Sharing out the kinetic energy in H₅⁴⁺ as a piece of the diamond lattice

Nuclei 1–5, each of charge 1, are fixed at (0,0,0), (1,1,1), (2,2,0), (3,3,1) and (4,4,0), in units of 1.5/√3. An electron in ℝ³, at distances r₁, …, r₅ from them, has H = −½Δ − 1/r₁ − … − 1/r₅ in atomic units. How well do fragments of fewer than 5 nuclei bound its ground energy E from below?

Bounds are rounded outwards (lower ones down, upper ones up). Gaps, and the percentages of them closed, come from the printed bounds.

The point group C₂v makes the sites within {1,5} and {2,4} equivalent. The distances are
site | to 1 | to 2 | to 3 | to 4 | to 5
1 | 0 | 1.5 | 2.45 | 3.77 | 4.90
2 | 1.5 | 0 | 1.5 | 2.45 | 3.77
3 | 2.45 | 1.5 | 0 | 1.5 | 2.45

If H is an average of Hamiltonians with charges on fewer sites, E is at least the average of their ground energies, since H's ground state is a trial state for each of these fragments. If each fragment's weight is shared among its images under C₂v, it's enough to match the total charges 2 on {1,5}, 2 on {2,4} and 1 on {3}. Single atoms do best with charge 5 each and the weights 2/5, 2/5 and 1/5, which gives E ≥ −12.5. For more sites, a search with linear programs picks weights, and charges in steps of 0.5. Pairs are certified in spheroidal coordinates, larger fragments by Birman–Schwinger.

With nearest-neighbour pairs:
−½Δ − 3/r₁ − 2/r₂ (sites 1.5 apart) ≥ −5.871, weight 2/3
−½Δ − 2/r₂ − 3/r₃ (sites 1.5 apart) ≥ −5.871, weight 1/3
The charges add up: (2/3)(3) = 2 on {1,5}; (2/3)(2) + (1/3)(2) = 2 on {2,4}; (1/3)(3) = 1 on {3}. So E ≥ −(2/3)(5.871) − (1/3)(5.871) ≥ −5.871.

With all pairs:
−½Δ − 2.5/r₁ − 2.5/r₃ (sites 2.45 apart) ≥ −4.214, weight 2/5
−½Δ − 2.5/r₁ − 2.5/r₄ (sites 3.77 apart) ≥ −3.793, weight 2/5
−½Δ − 2.5/r₂ − 2.5/r₄ (sites 2.45 apart) ≥ −4.214, weight 1/5
The charges add up: (2/5)(2.5) + (2/5)(2.5) = 2 on {1,5}; (2/5)(2.5) + (1/5)(5) = 2 on {2,4}; (2/5)(2.5) = 1 on {3}. So E ≥ −(2/5)(4.214) − (2/5)(3.793) − (1/5)(4.214) ≥ −4.046.

With triples:
−½Δ − 1.5/r₁ − 1.5/r₂ − 2/r₄ (sites 1.5, 3.77, 2.45 apart) ≥ −3.119, weight 8/23
−½Δ − 2/r₁ − 1.5/r₃ − 1.5/r₄ (sites 2.45, 3.77, 1.5 apart) ≥ −3.119, weight 12/23
−½Δ − 1.5/r₁ − 1.5/r₃ − 1.5/r₅ (sites 2.45, 4.90, 2.45 apart) ≥ −2.398, weight 2/23
−½Δ − 2/r₁ − 2/r₃ − 2/r₅ ≥ −3.667, weight 1/23
The charges add up: (8/23)(1.5) + (12/23)(2) + (2/23)(3) + (1/23)(4) = 2 on {1,5}; (8/23)(3.5) + (12/23)(1.5) = 2 on {2,4}; (12/23)(1.5) + (2/23)(1.5) + (1/23)(2) = 1 on {3}. So E ≥ −(8/23)(3.119) − (12/23)(3.119) − (2/23)(2.398) − (1/23)(3.667) ≥ −3.081.

With quadruples:
−½Δ − 1.5/r₁ − 1/r₂ − 1/r₃ − 1.5/r₄ (sites 1.5, 2.45, 3.77, 1.5, 2.45, 1.5 apart) ≥ −2.970, weight 16/27
−½Δ − 1/r₁ − 1/r₂ − 1/r₃ − 1.5/r₅ (sites 1.5, 2.45, 4.90, 1.5, 3.77, 2.45 apart) ≥ −2.315, weight 8/27
−½Δ − 1.5/r₁ − 1.5/r₂ − 1.5/r₃ − 2/r₅ ≥ −3.877, weight 2/27
−½Δ − 1.5/r₁ − 1.5/r₂ − 1.5/r₄ − 1.5/r₅ (sites 1.5, 3.77, 4.90, 2.45, 3.77, 1.5 apart) ≥ −3.298, weight 1/27
The charges add up: (16/27)(1.5) + (8/27)(2.5) + (2/27)(3.5) + (1/27)(3) = 2 on {1,5}; (16/27)(2.5) + (8/27)(1) + (2/27)(1.5) + (1/27)(3) = 2 on {2,4}; (16/27)(1) + (8/27)(1) + (2/27)(1.5) = 1 on {3}. So E ≥ −(16/27)(2.970) − (8/27)(2.315) − (2/27)(3.877) − (1/27)(3.298) ≥ −2.856.

All 5 nuclei together, with 13 Sturmian shells each, give −2.7252 ≤ E ≤ −2.7207 in 2.5 s. Gaps are measured from −2.7207.
fragments | site sets tried | lower | gap/(−E) | previous gap closed | added time
atoms | 3 | −12.5 | 359% | – | –
nearest-neighbour pairs | 2 | −5.871 | 116% | 68% | 0.2 s
all pairs | 6 | −4.046 | 49% | 58% | 0.2 s
triples | 6 | −3.081 | 13% | 73% | 11 s
quadruples | 3 | −2.856 | 5.0% | 62% | 22 s

By weight, the chosen pairs are 2.98 apart, against 2.58 over all 10 pairs. Searching again without one pair and its equivalents takes −4.046 to −4.295 for {1,3}, −4.144 for {2,4} and −4.099 for {1,4}. The pair bound lets each fragment choose its own state, with these uncertified moments:
state | ⟨−½Δ⟩ | ⟨1/r⟩ at 1,5 | ⟨1/r⟩ at 2,4 | ⟨1/r⟩ at 3
{1,3}, charges 2.5, 2.5 | 2.88 | 1.42 | – | 1.42
{1,4}, charges 2.5, 2.5 | 3.09 | 1.38 | 1.38 | –
{2,4}, charges 2.5, 2.5 | 2.88 | – | 1.42 | –
all 5 | 0.79 | 0.451 | 0.786 | 1.04
On average they pay 2.96 of kinetic energy for 7.01 of attraction, where the real state pays 0.79 for 3.5.

The nuclei repel by at least 4.625, so the −4.046 from all pairs, unlike the atoms' bound, puts this geometry above −0.5, the energy of hydrogen and 4 distant bare nuclei.